A Delsarte–Yudin test of an eigenspace embedding of the Hoffman–Singleton graph with all antipodes as a ground state of 1/r² on S²⁷

N = 100 classical particles lie on the unit sphere in ℝ²⁸, and r is the chord between two. The energy E sums 1/r² over all 4950 pairs, and E₀ is its minimum. The candidate is the vertices of the Hoffman–Singleton graph, which is distance-regular with intersection array {7, 6; 1, 1}, projected on the eigenspace 2 of its adjacency matrix and normalized, together with their negatives.

Bounds are rounded outwards (lower ones down, upper ones up). Unlike other decimals, differences from a bound (also as percentages) use its printed value, and shares of the slack are rounded so that they add up.

A vertex has 7, 42 others at graph distances 1, 2. The eigenvalue equation for the inner products t_i at distance i reads 7t₁ = 2, 1 + 6t₂ = 2t₁, so they are 2/7, −1/14. Their squares sum to 25/14 over all vertices, which confirms the dimension 50/(25/14) = 28. The negatives repeat each count with the opposite sign.

With t = x·y = 1 − r²/2, a pair has f(t) = 1/(2 − 2t). The zonal polynomials of S²⁷ are P₁ = t, P₂ = (28t² − 1)/27, P₃ = (10t³ − t)/9, P₄ = (320t⁴ − 60t² + 1)/261, … Decimals are calculated from unrounded values, and then rounded.
t | partners n | f | P₂ | P₃ | P₄
−1 | 1 | 1/4 | 1 | −1 | 1
−2/7 | 7 | 7/18 | 1/21 | 2/343 | −471/69629
−1/14 | 42 | 7/15 | −2/63 | 31/4116 | 562/208887
1/14 | 42 | 7/13 | −2/63 | −31/4116 | 562/208887
2/7 | 7 | 7/10 | 1/21 | −2/343 | −471/69629
So E/N = ½ Σ n f = 23441/936. The candidate's structure factors S_k = 1 + Σ n P_k are S₁ = 0, S₂ = 0, S₃ = 0, S₄ = 21200/9947, so it's a 3-design. Any configuration's S_k are sums of squares, and for h = Σ c_k P_k,
2E/N = 100c₀ − h(1) + Σ n (f − h) + Σ_(k≥1) c_k S_k.
A bound needs h ≤ f and c₁, c₂, … ≥ 0.

In an ideal 3-design, the 99 partners would have Σt = −1, Σt² = 18/7, Σt³ = −1. Gauss quadrature puts them at the roots of 497t² + 189t − 11, that is at −0.4316, 0.0513, with weights 12.59, 86.41. Let h touch f nearby. The divided differences of f at −3/7, −3/7, 1/15, 1/15 are
order 0: 7/20, 7/20, 15/28, 15/28
order 1: 49/200, 3/8, 225/392
order 2: 21/80, 45/112
order 3: 9/32
Newton's products expand as
t + 3/7 = 3/7 + P₁
(t + 3/7)² = 43/196 + (6/7) P₁ + (27/28) P₂
(t + 3/7)²(t − 1/15) = 47/2940 + (111/490) P₁ + (747/980) P₂ + (9/10) P₃
So h = 81079/156800 + (41843/78400) P₁ + (14661/31360) P₂ + (81/320) P₃. The slack f − h = (9/32)(t + 3/7)²(t − 1/15)²/(1 − t) is nonnegative on [−1, 1). Hence E₀/N ≥ (100c₀ − h(1))/2 = (100 × 81079/156800 − 62/35)/2, and
24.9685 ≤ E₀/N ≤ 25.0439.

These bounds differ by 0.0754, which is 11% of the 0.696 saved over random positions. Of the slack, 34.7% comes from t = −1, 2.6% from t = −2/7, 17.8% from t = −1/14, 0.1% from t = 1/14 and 44.8% from t = 2/7. The candidate is not a ground state: numerical descent reaches a verified E/N ≤ 24.9943, which is below the candidate's E/N by 0.0495, or 66% of the gap. So 24.9685 ≤ E₀/N ≤ 24.9943.

Lower degrees give 24.50 (degree 1, contacts at −0.01) and 24.82 (degree 2, contacts at −1, 0.016).